A Delsarte–Yudin test of an extended cyclic code of length 23 and dimension 6 over GF(3) as a ground state of 1/(r² + 2) on S⁴⁵

N = 729 classical particles lie on the unit sphere in ℝ⁴⁶, and r is the chord between two. The energy E sums 1/(r² + 2) over all 265356 pairs, and E₀ is its minimum. The candidate is the sequences of length 22 over GF(3) that obey the linear recurrence with characteristic polynomial z⁶ + z⁵ + z² + z + 2, each followed by its sum, with each symbol replaced by a vertex of an equilateral triangle centred at 0 and the whole vector normalized.

Bounds are rounded outwards (lower ones down, upper ones up). Unlike other decimals, differences from a bound (also as percentages) use its printed value.

Words that differ in w places have the inner product 1 − (3/46)w. The code is linear, and listing it gives each word's partners as 132 at w = 12, 220 at w = 14, 264 at w = 17, 110 at w = 18, 2 at w = 23.

With t = x·y = 1 − r²/2, a pair has f(t) = 1/(4 − 2t). The zonal polynomials of S⁴⁵ are P₁ = t, P₂ = (46t² − 1)/45, P₃ = (16t³ − t)/15, P₄ = (800t⁴ − 96t² + 1)/705, … Decimals are calculated from unrounded values, and then rounded.
t | partners n | f | P₂ | P₃ | P₄
−1/2 | 2 | 1/5 | 7/30 | −1/10 | 9/235
−4/23 | 110 | 23/100 | 1/115 | 364/60835 | −0.0016621
−5/46 | 264 | 23/97 | −7/690 | 143/24334 | −3.1979×10⁻⁵
2/23 | 220 | 23/88 | −1/69 | −62/12167 | 5967/13152527
5/23 | 132 | 23/82 | 3/115 | −43/12167 | −0.0024825
So E/N = ½ Σ n f = 1817711/19885. The candidate's structure factors S_k = 1 + Σ n P_k are S₁ = 0, S₂ = 0, S₃ = 86508/60835, S₄ = 0.65745, so it's a 2-design. Any configuration's S_k are sums of squares, and for h = Σ c_k P_k,
2E/N = 729c₀ − h(1) + Σ n (f − h) + Σ_(k≥1) c_k S_k.
A bound needs h ≤ f and c₁, c₂, … ≥ 0.

In an ideal 3-design, the 728 partners would have Σt = −1, Σt² = 683/46, Σt³ = −1. Gauss quadrature puts them at the roots of 31372t² + 2070t − 637, that is at −0.1793, 0.1133, with weights 285.31, 442.69. Let h touch f nearby. The divided differences of f at −1/6, −1/6, 1/7, 1/7 are
order 0: 3/13, 3/13, 7/26, 7/26
order 1: 18/169, 21/169, 49/338
order 2: 126/2197, 147/2197
order 3: 882/28561
Newton's products expand as
t + 1/6 = 1/6 + P₁
(t + 1/6)² = 41/828 + (1/3) P₁ + (45/46) P₂
(t + 1/6)²(t − 1/7) = 1/5796 + (43/1008) P₁ + (30/161) P₂ + (15/16) P₃
So h = 165123/656903 + (29005/228488) P₁ + (40635/656903) P₂ + (6615/228488) P₃. The slack f − h = (882/28561)(t + 1/6)²(t − 1/7)²/(2 − t) is nonnegative on [−1, 1). Hence E₀/N ≥ (729c₀ − h(1))/2 = (729 × 165123/656903 − 26797/57122)/2, and
91.3883 ≤ E₀/N ≤ 91.4112.

These bounds differ by 0.0229, which is 25% of the 0.0913 saved over random positions. Of the slack, 2.5% comes from t = −1/2, under 0.1% from t = −4/23, 1.8% from t = −5/46, 1.6% from t = 2/23, 4.1% from t = 5/23 and 90.0% from S₃.

Lower degrees give 90.93 (degree 1, contacts at −0.001) and 91.24 (degree 2, contacts at −1, 0.019).